Raising a lower bound with dressed operators: 8 electrons in 6 orbitals of disulfane with its S1–S2 bond stretched to 2.95 Å

Disulfane (H₂S₂, SMILES SS, with its heavy atoms numbered from the left), with its S1–S2 bond stretched from 2.04 to 2.95 Å. Bond lengths in Å: S2–H4 1.34. We keep 8 electrons in 6 localized RHF/cc-pVDZ orbitals, and freeze the other 26. Filled in the mean field: 1 = σ(S2–H4), 2 = p(S1), 3 = p(S2), 4 = σ(S1–S2). Empty: 5 = σ*(S1–S2), 6 = σ*(S2–H4).

Let a_p and b_p remove an up and a down electron from orbital p, and E_pq = a_p†a_q + b_p†b_q. Then H = Σ h_pq E_pq + ½ Σ (pq|rs) (E_pq E_rs − δ_qr E_ps) is defined by these rounded integrals, with h_pq = h_qp and (pq|rs) = (qp|rs) = (rs|pq). Any others are set to zero. That can drop small repulsion integrals, apart from their mean field, which we add to h. With that and the rounding, this H is only a model of the active space. Energies are in millihartree.
h11 = −3023, h22 = −2120, h33 = −2570, h44 = −2519, h55 = −2386, h66 = −2221, h14 = −52, h15 = 41, h16 = −167, h23 = 1, h24 = −11, h26 = −7, h45 = 204, h46 = −28, h56 = 24
(11|11) = 637, (11|22) = 161, (11|33) = 401, (11|44) = 287, (11|55) = 290, (11|66) = 546, (22|22) = 471, (22|33) = 168, (22|44) = 303, (22|55) = 308, (22|66) = 160, (33|33) = 471, (33|44) = 303, (33|55) = 308, (33|66) = 381, (44|44) = 365, (44|55) = 348, (44|66) = 277, (55|55) = 354, (55|66) = 281, (66|66) = 527
(13|13) = 28, (14|14) = 13, (15|15) = 14, (16|16) = 130, (24|24) = 14, (25|25) = 14, (34|34) = 14, (35|35) = 14, (36|36) = 20, (45|45) = 129, (46|46) = 9, (56|56) = 12
(11|12) = −6, (11|14) = −2, (11|15) = −2, (11|16) = −41, (11|24) = 5, (11|26) = 6, (11|45) = −108, (11|46) = 13, (11|56) = −3, (22|14) = 6, (22|15) = −8, (22|16) = 9, (22|26) = −7, (22|45) = 115, (22|56) = −5, (33|14) = 3, (33|15) = −2, (33|16) = 69, (33|26) = 3, (33|45) = −115, (33|46) = 2, (33|56) = 3, (44|14) = 11, (44|15) = −11, (44|16) = 40, (44|46) = 4, (44|56) = −5, (55|14) = 6, (55|15) = −6, (55|16) = 45, (66|12) = −5, (66|14) = −3, (66|16) = −57, (66|24) = 3, (66|26) = 6, (66|45) = −101, (66|46) = 10
(12|16) = 2, (13|34) = 3, (13|35) = −2, (13|36) = 20, (14|15) = −13, (14|16) = 6, (14|24) = 2, (14|46) = 8, (14|56) = −10, (15|16) = −3, (15|46) = −9, (15|56) = 11, (16|24) = −2, (16|26) = −2, (16|45) = −29, (16|46) = −5, (16|56) = 2, (24|25) = 13, (24|46) = 2, (26|45) = −4, (34|35) = −13, (34|36) = 2, (45|46) = −3, (45|56) = −2, (46|56) = −10

E₀ is the lowest energy of this finite-basis H for 8 electrons with total spin 0. ⟨H⟩ is linear in the moments γ_pq = ⟨E_pq⟩ and Γ(pq|rs) = ⟨E_pq E_rs⟩ − δ_qr γ_ps, the spin-free one- and two-electron reduced density matrices (RDMs). As H is real, we can take the state to be real, with γ_pq = γ_qp and Γ(pq|rs) = Γ(rs|pq) = Γ(qp|sr). Minimizing ⟨H⟩ over all values of the moments that meet a chosen set of necessary conditions is a semidefinite program, and gives a lower bound (the variational 2-RDM method, or bootstrap).

Our operators are the excitations E_pq, the triplet excitations M_pq = √6 b_p†a_q, the singlet pairs S_pq = b_q a_p + b_p a_q, the triplet pairs T_pq = √6 a_q a_p, the hole pairs S† and T†, and c_p = √2 a_p and c†. The square roots only clear fractions. Averaging a state over all directions of its spin leaves γ and Γ unchanged, so we always do so, for trial states too. Then γ and Γ determine the averages of our operators' products. Normal ordering gives
⟨E_pq†E_rs⟩ = δ_pr γ_qs + Γ(qp|rs)
⟨M_pq†M_rs⟩ = 3δ_pr γ_qs − Γ(qp|rs) − 2Γ(qs|rp)
⟨S_pq†S_rs⟩ = Γ(pr|qs) + Γ(ps|qr)
⟨T_pq†T_rs⟩ = Γ(pr|qs) − Γ(ps|qr)
For holes, add 2δ_pq w_rs + 2δ_rs w_pq − δ_ps w_rq − δ_rq w_ps to each Γ(pq|rs), where w = δ − γ.

The N-representability conditions that we impose are:
- Sum rules, two for the number of electrons and one for the total spin: Σ γ_pp = 8, Σ_r Γ(pq|rr) = 7γ_pq and Σ_r Γ(pr|rq) = −2γ_pq.
- Box bounds: 0 ≤ γ_pp ≤ 2, 0 ≤ Γ(pp|qq) ≤ 4, and any other γ is within ±1 and Γ within ±2.
- ⟨A†A⟩ ≥ 0 for each single operator A above.
- The square O†O has ⟨O†O⟩ ≥ 0 for every real combination O of the operators in a chosen basis, so that their moment matrix ⟨A†B⟩ is positive semidefinite. It has a block for each type of operator, and the constant 1 counts as type E. Complete blocks give the P (S, T), Q (S†, T†) and G (E, M) conditions.

This H is small enough to diagonalize, so we do that first. To make a trial state, we take the main kets of the exact lowest state, and optimize and round their amplitudes. This trial state, which we don't normalize, gives an upper bound. In its kets, pq creates the singlet pair a_p†b_q† + a_q†b_p†, and pp creates a_p†b_p†.
ψ = 200|11 22 33 44⟩ − 73|11 22 33 55⟩ − 18|22 33 44 66⟩ + 7|22 33 55 66⟩ − 5|11 22 44 55⟩ − 5|11 33 44 55⟩ − 4|14 22 33 56⟩ − 3|11 22 44 66⟩ − 3|14 22 33 55⟩ + 2|11 22 33 56⟩ − |14 22 33 66⟩ − |22 33 44 55⟩
Its energy is U ≈ −12227.729, and its correlation energy, counted from its first ket, is 62. The orbitals hold 1.98, 2.00, 2.00, 1.76, 0.24 and 0.02 electrons. By the gap we mean U minus the lower bound, and by a gain or loss a rise or fall of the lower bound. We also solve with complete blocks beforehand, and use that bound and E₀ to judge our progress and decide when to stop.

We start with the operators that act only within orbitals {1, 4, 5, 6} or {2, 3}:
Complete blocks: c, c†
Block E: all but E12, E13, E21, E24, E25, E26, E31, E34, E35, E36, E42, E43, E52, E53, E62 and E63
Block M: all but M12, M13, M21, M24, M25, M26, M31, M34, M35, M36, M42, M43, M52, M53, M62 and M63
Block S: all but S12, S13, S24, S25, S26, S34, S35 and S36
Block S†: all but S12†, S13†, S24†, S25†, S26†, S34†, S35† and S36†
Block T: T14, T15, T16, T23, T45, T46, T56
Block T†: T14†, T15†, T16†, T23†, T45†, T46†, T56†
The bound is then −12509.8.

The solver's cost grows with the size of the moment matrix, so here we add dressed operators: fixed combinations of up to 6 terms, each of which takes only one row. To find candidates, we take the matrix that each block would have if it were complete, as 1 − θ times its value at the minimizer plus θ times its value in ψ. We search it for small submatrices with a negative eigenvalue, and round the lowest eigenvectors of the most promising. There are three ways to use each: imposing only its own square, adding it to the basis as one operator, so that it can mix with the others in its block, and adding each of its terms separately. Each way includes the one before. At each step we try each candidate as one operator, and keep the one that gains most. Afterwards we compare the three ways for the winner and a random sample of the others. Choices are made before rounding, and ties or very near ties are broken arbitrarily. Gains, losses and computed bounds follow from the rounded gaps, so a very small gain or loss shows as zero. Moments, matrix entries, weights and other diagnostics are each rounded from unrounded values, so they can disagree in the last digits, or show as zero when small. Numbers are computed in floating point unless they are called proved. Proved bounds are rounded outwards, and the windows between them come from the printed numbers, as do percentages. By the minimizer we mean the optimal moments, taken near their analytic centre if they aren't unique.

The dual solution is a certificate: it writes ⟨H⟩ as the bound plus nonnegative terms, such as weighted squares. A term's slack is its value in ψ, so the slacks add up to the gap and show where the bound, or ψ, falls short. In a tight certificate, an operator's square can therefore have a large weight only if the operator nearly annihilates ψ. A certificate's split into squares isn't unique, so squares that we quote in different places can come from different splits.

Step 1. The gap is 282.1. We try 20 candidates, and show 5.
The off-diagonal moments that lower the minimizer's energy most, relative to ψ, are Γ(45|54) = −0.24 (0.00 in ψ; coefficient 129 in ⟨H⟩, counting every term with this moment), Γ(22|26) = 2 (0.00 in ψ; coefficient −14 in ⟨H⟩) and Γ(11|12) = 2 (0.00 in ψ; coefficient −12 in ⟨H⟩).
The minimizer has Γ(11|12) = 2 (0.00 in ψ; coefficient −12 in ⟨H⟩) and Γ(12|16) = −2 (0.00 in ψ; coefficient 4 in ⟨H⟩). For A = S11†, B = S12†, C = S16† and D = S26†,
⟨A†A⟩ = 4 − 4γ11 + 2Γ(11|11) = 0.04
⟨A†B⟩ = −2γ12 + 2Γ(11|12) = 4.02, ⟨B†B⟩ = 2 − γ11 − γ22 + Γ(11|22) + Γ(12|21) = 0
⟨A†C⟩ = −2γ16 + 2Γ(11|16) = 0.00, ⟨B†C⟩ = −γ26 + Γ(11|26) + Γ(12|61) = −4, ⟨C†C⟩ = 2 − γ11 − γ66 + Γ(11|66) + Γ(16|61) = 0.00
⟨A†D⟩ = 2Γ(12|16) = −4, ⟨B†D⟩ = −γ16 + Γ(12|26) + Γ(16|22) = 0.03, ⟨C†D⟩ = −γ12 + Γ(12|66) + Γ(16|62) = 4.01, ⟨D†D⟩ = 2 − γ22 − γ66 + Γ(22|66) + Γ(26|62) = 0.13
So O = A − B − C + D has ⟨O†O⟩ = −32, against less than 0.1 in ψ.
θ | O | ⟨O†O⟩ | in ψ | gain from its square | as one operator | as separate terms
0.7 | E16 − E66 + 0.7 E12 + 0.7 E21 − 0.7 E24 − 0.7 E26 | −22 | 0.1 | 63.4 | 121.9 | 276.1
0 | S12† − S26† − 0.9 S11† + 0.8 S16† − 0.6 S66† | −36 | 1.1 | 61.2 | 66.6 | 140.2
0 | S11† − S12† − S16† + S26† | −32 | <0.1 | 47.8 | 66.6 | 140.2
0.7 | T46 + 0.5 T25 + 0.5 T26 − 0.4 T45 + 0.2 T24 | −5.0 | 0.44 | 0.0 | 7.4 | 11.0
0 | T46† + 0.9 T24† + 0.4 T12† + 0.4 T25† | −9.5 | 0.70 | 13.7 | 14.3 | 19.2
We keep E16 − E66 + 0.7 E12 + 0.7 E21 − 0.7 E24 − 0.7 E26. Since E26 puts an electron into the nearly full p(S1), it nearly annihilates ψ, and its square averages to about 0 there.

Step 2. The gap is 160.2. We try 24 candidates, and show 5.
Off the diagonal, the energy is lowered most by Γ(22|26) = 2 (0.00 in ψ; coefficient −14 in ⟨H⟩), Γ(11|26) = −2 (0.00 in ψ; coefficient 12 in ⟨H⟩), Γ(26|66) = −2 (0.00 in ψ; coefficient 12 in ⟨H⟩) and Γ(11|24) = −2 (0.00 in ψ; coefficient 10 in ⟨H⟩).
The minimizer has Γ(22|26) = 2 (0.00 in ψ; coefficient −14 in ⟨H⟩), γ22 = 1.93, γ26 = 0, γ66 = 0.02, Γ(22|22) = 1.87, Γ(22|66) = 0.04 and Γ(26|62) = −0.02. For O = S22† − S26†,
⟨O†O⟩ = [4 − 4γ22 + 2Γ(22|22)] + [2 − γ22 − γ66 + Γ(22|66) + Γ(26|62)] − 2[2Γ(22|26) − 2γ26] = 0.02 + 0.07 − 8.00 = −7.91, against less than 0.01 in ψ.
θ | O | ⟨O†O⟩ | in ψ | gain from its square | as one operator | as separate terms
0.7 | E26 − 0.7 E16 + 0.7 E66 | −5.6 | 0.03 | 13.2 | 105.0 | 105.0
0.7 | S11† + S12† | −8.1 | 0.03 | 15.9 | 31.7 | 31.7
0 | S22† − S26† | −7.9 | <0.01 | 35.9 | 55.6 | 55.6
0.7 | T16 + T26 + 0.5 T46 + 0.2 T12 | −12 | 0.3 | 4.3 | 10.6 | 15.3
0 | T16† + 0.8 T26† + 0.7 T12† + 0.7 T46† + 0.6 T24† | −21 | 0.3 | 13.1 | 15.7 | 32.5
We keep E26 − 0.7 E16 + 0.7 E66. Since E16 puts an electron into the nearly full σ(S2–H4), it nearly annihilates ψ, and its square averages to only 0.017 there.

Step 3. The gap is 55.2. We try 23 candidates, and show 5.
Terms with most slack, taking at most one from each block: 4.2(2 + Γ(14|24)) has 8; 4.0(2 + Γ(24|64)) has 8.
Off the diagonal, the energy is lowered most by Γ(11|24) = −2 (0.00 in ψ; coefficient 10 in ⟨H⟩), Γ(45|54) = −0.15 (0.00 in ψ; coefficient 129 in ⟨H⟩) and Γ(24|66) = −2 (0.00 in ψ; coefficient 6 in ⟨H⟩).
The minimizer has Γ(14|24) = −2 (0.00 in ψ; coefficient 4 in ⟨H⟩) and Γ(14|42) = −2 (0.00 in ψ; coefficient 4 in ⟨H⟩). For A = E14, B = E24, C = E42 and D = E46,
⟨A†A⟩ = γ44 + Γ(14|41) = 0.03
⟨A†B⟩ = Γ(14|42) = −2, ⟨B†B⟩ = γ44 + Γ(24|42) = 0.09
⟨A†C⟩ = Γ(14|24) = −2, ⟨B†C⟩ = Γ(24|24) = 0.05, ⟨C†C⟩ = γ22 + Γ(24|42) = 0.26
⟨A†D⟩ = Γ(14|64) = 0.00, ⟨B†D⟩ = Γ(24|64) = −2, ⟨C†D⟩ = γ26 + Γ(24|46) = −2.05, ⟨D†D⟩ = γ66 + Γ(46|64) = 0.00
So O = A + B + C + D has ⟨O†O⟩ = −16, against 0.3 in ψ.
θ | O | ⟨O†O⟩ | in ψ | gain from its square | as one operator | as separate terms
0 | E24 + E42 + 0.7 E14 − 0.7 E16 + 0.7 E46 + 0.7 E66 | −22 | 0.3 | 18.9 | 49.8 | 50.5
0 | E14 + E24 + E42 + E46 | −16 | 0.3 | 31.2 | 49.8 | 50.5
0 | S26 + S44 + 0.7 S12 − 0.4 S24 | −11 | 4.8 | 10.0 | 11.3 | 38.6
0.7 | S26 + 0.7 S46 + 0.4 S44 + 0.3 S16 + 0.3 S55 | −6.2 | 0.32 | 2.3 | 14.8 | 14.8
0.7 | S12† + S14† | −6.7 | 0.01 | 8.6 | 31.4 | 31.4
We keep E24 + E42 + 0.7 E14 − 0.7 E16 + 0.7 E46 + 0.7 E66.

Step 4. The gap is 5.38. We try 21 candidates, and show 5.
The minimizer has Γ(16|42) = −0.27 (0.00 in ψ; coefficient −4 in ⟨H⟩), Γ(16|24) = 0.27 (0.00 in ψ; coefficient −4 in ⟨H⟩), γ22 = 1.92, γ44 = 1.75, γ66 = 0.03, Γ(16|61) = 0.00, Γ(24|24) = 0.05 and Γ(24|42) = −1.66. For O = E16 + 0.7 E24 − 0.5 E42,
⟨O†O⟩ = [γ66 + Γ(16|61)] + 0.49[γ44 + Γ(24|42)] + 0.25[γ22 + Γ(24|42)] + 1.4Γ(16|42) − Γ(16|24) − 0.7Γ(24|24) = 0.03 + 0.04 + 0.07 − 0.38 − 0.27 − 0.04 = −0.55, against 0.066 in ψ.
θ | O | ⟨O†O⟩ | in ψ | gain from its square | as one operator | as separate terms
0 | E16 + 0.9 E24 | −0.39 | 0.018 | 0.52 | 0.73 | 0.73
0 | E16 + 0.7 E24 − 0.5 E42 | −0.55 | 0.066 | 0.55 | 0.73 | 0.73
0 | S26 − 0.5 S46 + 0.5 S56 + 0.1 S11 + 0.1 S14 | −0.093 | 0.088 | 0.00 | 0.02 | 0.02
0 | S25† + 0.8 S45† + 0.7 S24† − 0.6 S44† − 0.2 S55† | −0.85 | 0.002 | 0.00 | 1.29 | 1.43
0.7 | T16 − 0.4 T36 − 0.4 T56 − 0.2 T26 + 0.2 T46 | −0.058 | 0.018 | 0.00 | 0.00 | 0.00
We keep S25† + 0.8 S45† + 0.7 S24† − 0.6 S44† − 0.2 S55†. To see why S44† and S55† go together, note that S44†|11 22 33 55⟩ = S55†|11 22 33 44⟩. These kets have amplitudes −73 and 200 in ψ, so they cancel in S44† + 0.36 S55†. Its square averages to 0.0009 in ψ, against 0.47 for S44† alone.

Step 5. The gap is 4.09. We try 22 candidates, and show 5.
Slack in each block or other part of the certificate, leaving out any that rounds to zero: single operators 0.01, E 2.58, M 0.46, S 0.26, S† 0.44, T† 0.16, c† 0.18.
Terms with most slack: the square of E56 + 0.34 E14 − 0.27 E66 − 0.27 + … with weight 43 has 0.8; the square of S33† + 0.67 S22† + 0.51 S11† + 0.3 S16† + … with weight 24 has 0.33; the square of S66 + 0.15 S16 + 0.12 S56 + 0.1 S11 + … with weight 76 has 0.26.
The minimizer has Γ(12|16) = −0.10 (0.00 in ψ; coefficient 4 in ⟨H⟩) and Γ(16|42) = −0.18 (0.00 in ψ; coefficient −4 in ⟨H⟩). For A = S26†, B = S11† and C = S14†,
⟨A†A⟩ = 2 − γ22 − γ66 + Γ(22|66) + Γ(26|62) = 0.02
⟨A†B⟩ = 2Γ(12|16) = −0.20, ⟨B†B⟩ = 4 − 4γ11 + 2Γ(11|11) = 0.04
⟨A†C⟩ = Γ(12|46) + Γ(16|42) = −0.20, ⟨B†C⟩ = −2γ14 + 2Γ(11|14) = 0.00, ⟨C†C⟩ = 2 − γ11 − γ44 + Γ(11|44) + Γ(14|41) = 0.01
So O = A + 0.7B + 0.7C has ⟨O†O⟩ = −0.52, against 0.018 in ψ.
θ | O | ⟨O†O⟩ | in ψ | gain from its square | as one operator | as separate terms
0 | E16 + E24 | −0.31 | 0.018 | 0.30 | 0.48 | 0.48
0.7 | E16 + 0.9 E24 + 0.5 E21 − 0.2 E42 | −0.45 | 0.022 | 0.00 | 0.31 | 0.76
0 | E16 + 0.8 E24 − 0.5 E42 | −0.40 | 0.064 | 0.29 | 0.48 | 0.48
0 | S26 − 0.7 S46 + 0.1 S14 | −0.043 | 0.043 | 0.00 | 0.02 | 0.02
0 | S26† + 0.7 S11† + 0.7 S14† | −0.52 | 0.018 | 0.00 | 0.06 | 0.06
We keep E16 + E24.

Step 6. The gap is 3.61. We try 23 candidates, and show 5.
Off the diagonal, the energy is lowered most by Γ(45|54) = −0.027 (−0.003 in ψ; coefficient 129 in ⟨H⟩), Γ(16|16) = −0.200 (−0.179 in ψ; coefficient 130 in ⟨H⟩) and Γ(16|33) = −0.015 (0.000 in ψ; coefficient 138 in ⟨H⟩).
The minimizer has γ36 = −0.06 (0.00 in ψ; coefficient 0 in ⟨H⟩) and Γ(13|32) = −0.09 (0.00 in ψ; coefficient 0 in ⟨H⟩). For A = T13†, B = T23†, C = T16† and D = T14†,
⟨A†A⟩ = 6 − 3γ11 − 3γ33 + Γ(11|33) − Γ(13|31) = 0.00
⟨A†B⟩ = −3γ12 + Γ(12|33) − Γ(13|32) = 0.071, ⟨B†B⟩ = 6 − 3γ22 − 3γ33 + Γ(22|33) − Γ(23|32) = 0
⟨A†C⟩ = −3γ36 + Γ(11|36) − Γ(13|61) = 0.05, ⟨B†C⟩ = Γ(12|63) − Γ(13|62) = 0, ⟨C†C⟩ = 6 − 3γ11 − 3γ66 + Γ(11|66) − Γ(16|61) = 0.00
⟨A†D⟩ = −3γ34 + Γ(11|34) − Γ(13|41) = −0.04, ⟨B†D⟩ = Γ(12|43) − Γ(13|42) = 0, ⟨C†D⟩ = −3γ46 + Γ(11|46) − Γ(14|61) = 0.00, ⟨D†D⟩ = 6 − 3γ11 − 3γ44 + Γ(11|44) − Γ(14|41) = 0.01
So O = A − 0.8B − 0.5C + 0.4D has ⟨O†O⟩ = −0.19, against 0.002 in ψ.
θ | O | ⟨O†O⟩ | in ψ | gain from its square | as one operator | as separate terms
0 | M33 − 0.9 M21 − 0.7 M12 − 0.6 M11 | −0.60 | 0.030 | 0.00 | 0.13 | 0.29
0 | S36 + 0.8 S66 | −0.066 | 0.039 | 0.00 | 0.00 | 0.00
0.7 | T56 + 0.5 T36 − 0.3 T46 + 0.13 T26 − 0.04 T35 | −0.065 | 0.027 | 0.00 | 0.00 | 0.00
0 | T13† − 0.8 T23† − 0.5 T16† + 0.4 T14† | −0.19 | 0.002 | 0.00 | 0.00 | 0.00
0 | T16† + 0.8 T26† | −0.081 | 0.0055 | 0.17 | 0.22 | 0.22
We keep T16† + 0.8 T26†.

Step 7. The gap is 3.39. We try 24 candidates, and show 6.
The minimizer has γ55 = 0.254 (0.239 in ψ) and Γ(33|45) = 0.005 (0.000 in ψ; coefficient −230 in ⟨H⟩). For A = S34† and B = S35†,
⟨A†A⟩ = 2 − γ33 − γ44 + Γ(33|44) + Γ(34|43) = 0
⟨A†B⟩ = −γ45 + Γ(33|45) + Γ(34|53) = 0.009, ⟨B†B⟩ = 2 − γ33 − γ55 + Γ(33|55) + Γ(35|53) = 0.002
So O = A − 0.9B has ⟨O†O⟩ = −0.015, against 0.0003 in ψ.
θ | O | ⟨O†O⟩ | in ψ | gain from its square | as one operator | as separate terms
0 | E36 − 0.8 E32 | −0.030 | 0.0013 | 0.00 | 0.00 | 0.00
0.7 | M24 + 0.9 M44 − 0.7 M33 + 0.3 M25 + 0.1 M42 | −0.24 | 0.006 | 0.00 | 0.00 | 0.09
0 | S66 + 0.1 S11 − 0.1 S12 + 0.04 S33 | −0.016 | 0.023 | 0.00 | 0.05 | 0.05
0 | S66 + 0.1 S11 − 0.1 S12 | −0.011 | 0.021 | 0.03 | 0.05 | 0.05
0 | S34† − 0.9 S35† | −0.015 | 0.0003 | 0.12 | 0.12 | 0.13
0.7 | T45† + 0.8 T25† − 0.5 T12† | −0.077 | 0.0027 | 0.00 | 0.00 | 0.00
We keep S34† − 0.9 S35†.

Step 8. The gap is 3.27. We try 20 candidates, and show 6.
The minimizer has Γ(24|44) = 0.033 (0.000 in ψ; coefficient 0 in ⟨H⟩), γ44 = 1.766, Γ(22|44) = 3.51, Γ(24|42) = −1.76 and Γ(44|44) = 1.761. For O = M44 + 0.9 M24,
⟨O†O⟩ = [3γ44 − 3Γ(44|44)] + 0.81[3γ44 − 2Γ(22|44) − Γ(24|42)] − 5.4Γ(24|44) = 0.015 + 0.031 − 0.178 = −0.132, against 0.008 in ψ.
θ | O | ⟨O†O⟩ | in ψ | gain from its square | as one operator | as separate terms
0 | E36 − 0.9 E32 | −0.039 | 0.0016 | 0.00 | 0.00 | 0.00
0 | M44 + 0.9 M24 | −0.13 | 0.008 | 0.01 | 0.04 | 0.04
0 | M44 + 0.9 M24 − 0.6 M33 + 0.5 M25 + 0.2 M42 | −0.28 | 0.020 | 0.00 | 0.00 | 0.09
0 | S66 + 0.1 S11 − 0.1 S12 + 0.04 S33 | −0.016 | 0.023 | 0.00 | 0.04 | 0.04
0.7 | S66 + 0.1 S36 + 0.09 S11 − 0.03 S12 + 0.02 S33 − 0.01 S14 | −0.0083 | 0.0023 | 0.00 | 0.00 | 0.04
0 | T34† − T35† | −0.013 | 0.0012 | 0.12 | 0.12 | 0.13
We keep T34† − T35†.

Step 9. The gap is 3.15. We try 23 candidates, and show 5.
The minimizer has γ55 = 0.255 (0.239 in ψ). For A = T25† and B = T46†,
⟨A†A⟩ = 6 − 3γ22 − 3γ55 + Γ(22|55) − Γ(25|52) = 0
⟨A†B⟩ = Γ(24|56) − Γ(26|54) = 0.043, ⟨B†B⟩ = 6 − 3γ44 − 3γ66 + Γ(44|66) − Γ(46|64) = 0.69
So O = A − 0.06B has ⟨O†O⟩ = −0.0027, against 0.0025 in ψ.
θ | O | ⟨O†O⟩ | in ψ | gain from its square | as one operator | as separate terms
0 | S24† − S45† | −0.083 | 0.0009 | 0.00 | 0.19 | 0.19
0 | S24† + 0.5 S25† | −0.0088 | 0 | 0.11 | 0.19 | 0.19
0 | T46 − 0.9 T36 − 0.1 T15 | −0.026 | 0.087 | 0.00 | 0.00 | 0.00
0.7 | T13† + T24† | −0.051 | 0 | 0.00 | 0.00 | 0.04
0 | T25† − 0.06 T46† | −0.0027 | 0.0025 | 0.02 | 0.02 | 0.02
We keep S24† − S45†.

Step 10. The gap is 2.959. We try 21 candidates, and show 5.
Terms with most slack: the square of E56 + 0.49 E14 − 0.49 E11 + 0.82 + … with weight 38 has 0.7; the square of S33† + 0.51 S11† + 0.27 S22† − 0.17 S45† + … with weight 40 has 0.21.
The minimizer has γ55 = 0.248 (0.239 in ψ). For A = T25† and B = T46†,
⟨A†A⟩ = 6 − 3γ22 − 3γ55 + Γ(22|55) − Γ(25|52) = 0
⟨A†B⟩ = Γ(24|56) − Γ(26|54) = 0.044, ⟨B†B⟩ = 6 − 3γ44 − 3γ66 + Γ(44|66) − Γ(46|64) = 0.69
So O = A − 0.06B has ⟨O†O⟩ = −0.0028, against 0.0025 in ψ.
θ | O | ⟨O†O⟩ | in ψ | gain from its square | as one operator | as separate terms
0.7 | E36 − 0.9 E32 | −0.11 | 0.002 | 0.000 | 0.000 | 0.000
0.7 | S56 − 0.3 S26 + 0.1 S25 − 0.1 S36 − 0.05 S14 − 0.01 S44 | −0.020 | 0.0066 | 0.000 | 0.000 | 0.006
0 | S23† − S36† + 0.2 S35† | −0.13 | 0.001 | 0.000 | 0.000 | 0.038
0 | T25† − 0.06 T46† | −0.0028 | 0.0025 | 0.044 | 0.060 | 0.060
0.7 | T23† − 0.8 T36† | −0.092 | 0.0021 | 0.000 | 0.002 | 0.002
We keep T25† − 0.06 T46†.

With 10 dressed operators, the bound is −12230.628 and the gap is 2.899. We stop here to keep the program small. The operators' squares alone would leave a gap of 185.6, and their separate terms (13 new operators) would leave 2.771.
For comparison, a greedy search with up to 10 plain operators picks these, with the gap after each: E26 → 146.8; E24 → 66.2; E12 → 6.82; M26 → 4.83; E21 → 4.35; E42 → 4.03; E25 → 3.73; E62 → 3.42; S12† → 3.28; E52 → 3.15.

Completing every block, which gives all of P, Q and G, would leave a gap of 2.095. Adding the T1 and T2 conditions as well, ⟨O†O + OO†⟩ ≥ 0 for every cubic O, would leave 0.287.

The sum-of-squares certificate for the conditions that we chose, rounded to rational numbers and verified in exact arithmetic, proves E₀ ≥ −12230.628. These are some of its main squares:
weight | operator | slack
260 | E11 + 0.96 E66 + 0.58 E33 − 3.63 + … | 0.22
209 | E16 + 0.2 E33 + 0.17 E26 − 0.58 + … | 0.24
72 | M16 + 0.43 M66 + 0.18 M11 + 0.12 M22 + … | 0.15
57 | S66 + 0.11 S56 + 0.1 S11 + 0.09 S55 + … | 0.19
28 | S44† + 0.54 S24† + 0.47 S25† + 0.36 S55† + … | 0.02
12 | E45 − 0.6 E33 + 0.36 E54 + 1.87 + … | 0.05
The sum E11 + E66 counts the electrons in σ(S2–H4) and σ*(S2–H4) together, and that number fluctuates much less than its parts: its variance is 0.0015 in ψ, against 0.034 for E11 alone.

With the trial state, we have proved −12230.628 ≤ E₀ ≤ −12227.728, a window of 2.900, or 4.7% of ψ's correlation energy. Our earlier diagonalization gave E₀ ≈ −12228.006, so the lower bound is off by 2.622 and the upper by 0.278.